Sharing the kinetic energy among the terms of the potential −0.25/√r + r + r⁴

In the continuum in three dimensions, H = −∇² + V(r) (ħ = 1, mass ½), with V(r) = −0.25/√r + r + r⁴. Bound the lowest level E for ℓ = 0 and ℓ = 4 by splitting H into three one-term problems. Errors, in brackets, are relative to the kinetic energy.

Bounds are rounded outwards (lower ones down, upper ones up), and the scaled levels ε are rounded down. Errors come from the printed numbers.

Give each term a share x of T = −∇². The lowest level of a sum is at least the sum of the lowest levels, which by scaling are 0.25^(4/3) ε/x^(1/3) for −0.25/√r, x^(1/3) ε for r and x^(2/3) ε for r⁴. Each ε is the level for coefficients of unit size. It depends on λ, where the centrifugal term is (λ² − ¼)/r². Validated node counts bound ε from below. The best shares make ⟨T⟩ equal in the pieces' own ground states. Next, λ²/r² can have its own shares y, so that a piece's kinetic part is proportional to x(−d²/dr² − 1/(4r²)) + yλ²/r², and its own λ is λ√(y/x). The best y make the pieces agree on ⟨1/r²⟩ too. Moments are uncertified, as is a piece's slack, which is its energy in the true state minus its lowest level. Errors are measured from the middle of the true level's interval.

For ℓ = 0, λ = 0.5, and the true level has 4.37480 < E < 4.37481, ⟨T⟩ ≈ 2.71 and ⟨1/r²⟩ ≈ 3.40. With ε = −0.438042, 2.3381 and 3.79967, equal shares give −0.099 + 1.621 + 1.827, or E ≥ 3.34 (38%), and ⟨T⟩ ≈ 0.0995, 1.62 and 3.65. Shares 0.028, 0.154 and 0.818 give −0.2272 + 1.2532 + 3.3234, or E ≥ 4.349 (0.95%), with ⟨T⟩ ≈ 2.70, 2.71 and 2.71, and ⟨1/r²⟩ ≈ 4.80, 3.92 and 3.27. With both kinds of share:
term | x | y | own λ | ε | level | ⟨1/r²⟩ | share of slack
−0.25/√r | 0.017 | 0.0503 | 0.86006 | −0.364071 | −0.2230 | 3.43 | 28%
r | 0.13 | 0.202 | 0.62327 | 2.47485 | 1.2537 | 3.42 | 59%
r⁴ | 0.853 | 0.7477 | 0.46812 | 3.70249 | 3.3301 | 3.42 | 13%
This sums to E ≥ 4.360 (0.55%), so y removes 43% of the error. The radial function exp(−½(r/b)²) has ⟨H⟩ ≈ 1.5/b² − 0.255691/√b + 1.12838b + 3.75b⁴. At b = 0.74 that is 2.7392 − 0.2972 + 0.8350 + 1.1245, so E ≤ 4.402 (1.0%). The radial function exp(−½(r/b)^2.3) has ⟨H⟩ ≈ 1.874426/b² − 0.266704/√b + 1.02209b + 2.322256b⁴. At b = 0.831 that is 2.71435 − 0.29257 + 0.84936 + 1.10742, so E ≤ 4.3786 (0.14%).

For ℓ = 4, λ = 4.5, and the true level has 20.59426 < E < 20.59427, ⟨T⟩ ≈ 13.1 and ⟨1/r²⟩ ≈ 0.514. With ε = −0.159171, 5.79442 and 19.3012, equal shares give −0.04 + 4.02 + 9.28, or E ≥ 13.2 (56%), and ⟨T⟩ ≈ 0.0362, 4.02 and 18.6. Shares 0.00401, 0.0564 and 0.93959 give −0.1578 + 2.2221 + 18.5158, or E ≥ 20.580 (0.11%), with ⟨T⟩ ≈ 13.1, 13.1 and 13.1, and ⟨1/r²⟩ ≈ 0.570, 0.543 and 0.512. With both kinds of share:
term | x | y | own λ | ε | level | ⟨1/r²⟩
−0.25/√r | 0.0013 | 0.00466 | 8.5199 | −0.108134 | −0.15604 | 0.514
r | 0.034 | 0.0627 | 6.1109 | 6.90178 | 2.23591 | 0.514
r⁴ | 0.9647 | 0.93264 | 4.4246 | 18.9616 | 18.51270 | 0.514
This sums to E ≥ 20.5925 (0.013%), so y removes 88% of the error. The radial function r⁴ exp(−½(r/b)^2.4) has ⟨H⟩ ≈ 8.680035/b² − 0.187395/√b + 1.83624b + 14.14372b⁴. At b = 0.813 that is 13.13229 − 0.20783 + 1.49286 + 6.17911, so E ≤ 20.5965 (0.017%).